Handy–Bessis bounds for a planar rotor in the potential cos φ + 2 cos 3φ

A planar rotor has H = n² + V in units of its rotational constant, with V = cos φ + 2 cos 3φ and n = −i d/dφ on functions of period 2π. V has a local minimum of −3.00 at φ = π; local minima of −1.52 at φ ≈ ±1.10; local maxima of 1.52 at φ ≈ ±2.04; a local maximum of 3.00 at φ = 0. Bound the lowest level, E₀.

Bounds, including derived ones, are rounded outwards (lower ones down, upper ones up). Widths come from the printed numbers.

The lowest state has no node, so cₜ = ∫ψ cos tφ dφ are the moments of a positive measure. For a test function h, (H − E)h = R with
  R = −h″ + (cos φ + 2 cos 3φ − E)h.
At E = E₀, ∫Rψ dφ = 0. Taking h = cos tφ gives
  cₜ₊₃ + 0.5cₜ₊₁ + [t² − E]cₜ + 0.5cₜ₋₁ + cₜ₋₃ = 0
With c₀ = 1, in terms of E, c₁ and c₂,
  c₃ = 0.5E − 0.5c₁
  c₄ = −0.5 − c₁ + Ec₁ − 1.5c₂
  c₅ = −0.25E − 1.25c₁ − 4c₂ + Ec₂
  c₆ = −0.75 − 4.5E + 0.5E² + 5c₁ − Ec₁ + 0.25c₂
  c₇ = 8 − 0.625E + 15.875c₁ − 17Ec₁ + E²c₁ + 26c₂ − 2Ec₂

Their Toeplitz matrix must be positive. Where that fails, some h has R > 0, which the integral above forbids at E₀. At E = −0.9,
  h = 94 − 63 cos φ + 20 cos 2φ − 20 cos 3φ + 5 cos 4φ − cos 5φ
  h″ = 63 cos φ − 80 cos 2φ + 180 cos 3φ − 80 cos 4φ + 25 cos 5φ
  R = 33.1 + 9.3 cos φ − 7.5 cos 2φ + 2.5 cos 3φ + 11 cos 4φ − 3.4 cos 5φ − 20.5 cos 6φ + 5 cos 7φ − cos 8φ
R is positive, with minimum 1.7 at φ ≈ ±2.21. As h > 0 too, the local energy E + R/h exceeds E, and E₀ > −0.9 (Barta).
At E = −0.7,
  h = 663 − 588 cos φ + 207 cos 2φ − 150 cos 3φ + 40 cos 4φ − 9 cos 5φ + 4 cos 6φ − cos 7φ
  h″ = 588 cos φ − 828 cos 2φ + 1350 cos 3φ − 640 cos 4φ + 225 cos 5φ − 144 cos 6φ + 49 cos 7φ
  R = 20.1 + 13.9 cos φ + 6.9 cos 2φ − 1.5 cos 3φ − 0.5 cos 4φ − 2.3 cos 5φ − 8.2 cos 6φ − 7.7 cos 7φ − 9.5 cos 8φ + 4 cos 9φ − cos 10φ
R is positive, with minimum 0.71 at φ ≈ ±2.39. Also h > 0, so E₀ > −0.7.
At E = −0.45,
  h = −60 + 70 cos φ − 26 cos 2φ + 15 cos 3φ − 5 cos 4φ + cos 5φ
  h″ = −70 cos φ + 104 cos 2φ − 135 cos 3φ + 80 cos 4φ − 25 cos 5φ
  R = 23 − 2.5 cos φ − 2.2 cos 2φ + 6.25 cos 3φ − 4.25 cos 4φ − 3.05 cos 5φ + 15.5 cos 6φ − 5 cos 7φ + cos 8φ
R is positive, with minimum 1.6 at φ ≈ ±2.68. Here h < 0, so the local energy E + R/h is below E, and E₀ < −0.45.
At E = −0.67,
  h = −631 + 594 cos φ − 208 cos 2φ + 144 cos 3φ − 40 cos 4φ + 9 cos 5φ − 4 cos 6φ + cos 7φ
  h″ = −594 cos φ + 832 cos 2φ − 1296 cos 3φ + 640 cos 4φ − 225 cos 5φ + 144 cos 6φ − 49 cos 7φ
  R = 18.23 + 8.98 cos φ + 0.64 cos 2φ + 2.48 cos 3φ + 4.7 cos 4φ + 1.03 cos 5φ + 2.32 cos 6φ + 7.67 cos 7φ + 9.5 cos 8φ − 4 cos 9φ + cos 10φ
R is positive, with minimum 0.87 at φ ≈ ±2.79. Here h < 0, so the local energy E + R/h is below E, and E₀ < −0.67.
The table has the best bounds found as more moments are used, each with an exactly checked h. Diagonalization guides the search for E. The interval's width is relative to the first excitation energy, E₁ − E₀ ≈ 1.46.

moments up to | largest parity block | E₀ | width | seconds
harmonic 4 | 3 | [−2.55, 1.74] | 2.9 | 0.04
harmonic 6 | 4 | [−1.24, 0.32] | 1.1 | 0.03
harmonic 8 | 5 | [−0.85, −0.52] | 0.23 | 0.04
harmonic 10 | 6 | [−0.697, −0.673] | 0.016 | 0.05
harmonic 12 | 7 | [−0.6857, −0.6839] | 0.0012 | 0.05
harmonic 14 | 8 | [−0.684813, −0.684712] | 6.9×10⁻⁵ | 0.06
harmonic 16 | 9 | [−0.6847637, −0.6847610] | 1.8×10⁻⁶ | 0.07
harmonic 20 | 11 | [−0.68476235, −0.68476234] | 6.8×10⁻⁹ | 0.1

E₀ is concave in the coefficient of cos 3φ in V, with slope ⟨cos 3φ⟩. The same method gives E₀ ≥ −0.6767011 at 1.97 and E₀ ≥ −0.6929204 at 2.03. The chords to E₀ ≤ −0.68476234 at 2 put ⟨cos 3φ⟩ in [−0.2720, −0.2687], and diagonalization gives −0.2703.

Perturbation theory about the free rotor multiplies its lowest state by 1 + h₁ + h₂ + …, with
  h₁ = (−9 cos φ − 2 cos 3φ)/9
  h₂ = (261 cos 2φ + 45 cos 4φ + 4 cos 6φ)/648
Its energy term vanishes at orders 3 and 5. Its partial sums, of the terms as rounded, compare with the best bounds on E₀ as follows.

order | energy term | sum | (sum − nearer bound)/(E₁ − E₀)
0 and 1 | 0 | 0 | 0.47
2 | −13/18 ≈ −0.7222 | −0.7222 | −0.026
4 | 355/23328 ≈ 0.0152 | −0.7070 | −0.015
6 | ≈ 0.0469 | −0.6601 | 0.017

Let E* be the lowest level for V = cos φ + cos 3φ. With test functions h,
  R = −h″ + (cos φ + cos 3φ − E)h
  0.5cₜ₊₃ + 0.5cₜ₊₁ + [t² − E]cₜ + 0.5cₜ₋₁ + 0.5cₜ₋₃ = 0
  c₃ = E − c₁
  c₄ = −1 − 2c₁ + 2Ec₁ − 2c₂
  c₅ = −E − c₁ − 8c₂ + 2Ec₂
At E = −0.474,
  h = 2934 − 2408 cos φ + 577 cos 2φ − 345 cos 3φ + 84 cos 4φ − 13 cos 5φ + 5 cos 6φ − cos 7φ
  h″ = 2408 cos φ − 2308 cos 2φ + 3105 cos 3φ − 1344 cos 4φ + 325 cos 5φ − 180 cos 6φ + 49 cos 7φ
  R = 14.216 + 3.608 cos φ − 5.502 cos 2φ − 1.53 cos 3φ + 0.316 cos 4φ + 1.838 cos 5φ + 2.87 cos 6φ − 4.974 cos 7φ − 7 cos 8φ + 2.5 cos 9φ − 0.5 cos 10φ
R is positive, with minimum 1.9 at φ ≈ ±2.48. Also h > 0, so E* > −0.474.
At E = −0.468,
  h = −2913 + 2410 cos φ − 580 cos 2φ + 343 cos 3φ − 84 cos 4φ + 13 cos 5φ − 5 cos 6φ + cos 7φ
  h″ = −2410 cos φ + 2320 cos 2φ − 3087 cos 3φ + 1344 cos 4φ − 325 cos 5φ + 180 cos 6φ − 49 cos 7φ
  R = 13.216 + 2.88 cos φ − 3.44 cos 2φ + 0.024 cos 3φ + 0.188 cos 4φ − 3.416 cos 5φ − 3.84 cos 6φ + 4.968 cos 7φ + 7 cos 8φ − 2.5 cos 9φ + 0.5 cos 10φ
R is positive, with minimum 2.2 at φ ≈ ±1.23. Here h < 0, so the local energy E + R/h is below E, and E* < −0.468.
Moments up to harmonic 20 put E* in [−0.47093440, −0.47093439], and E* − E₀ in [0.21382794, 0.21382796].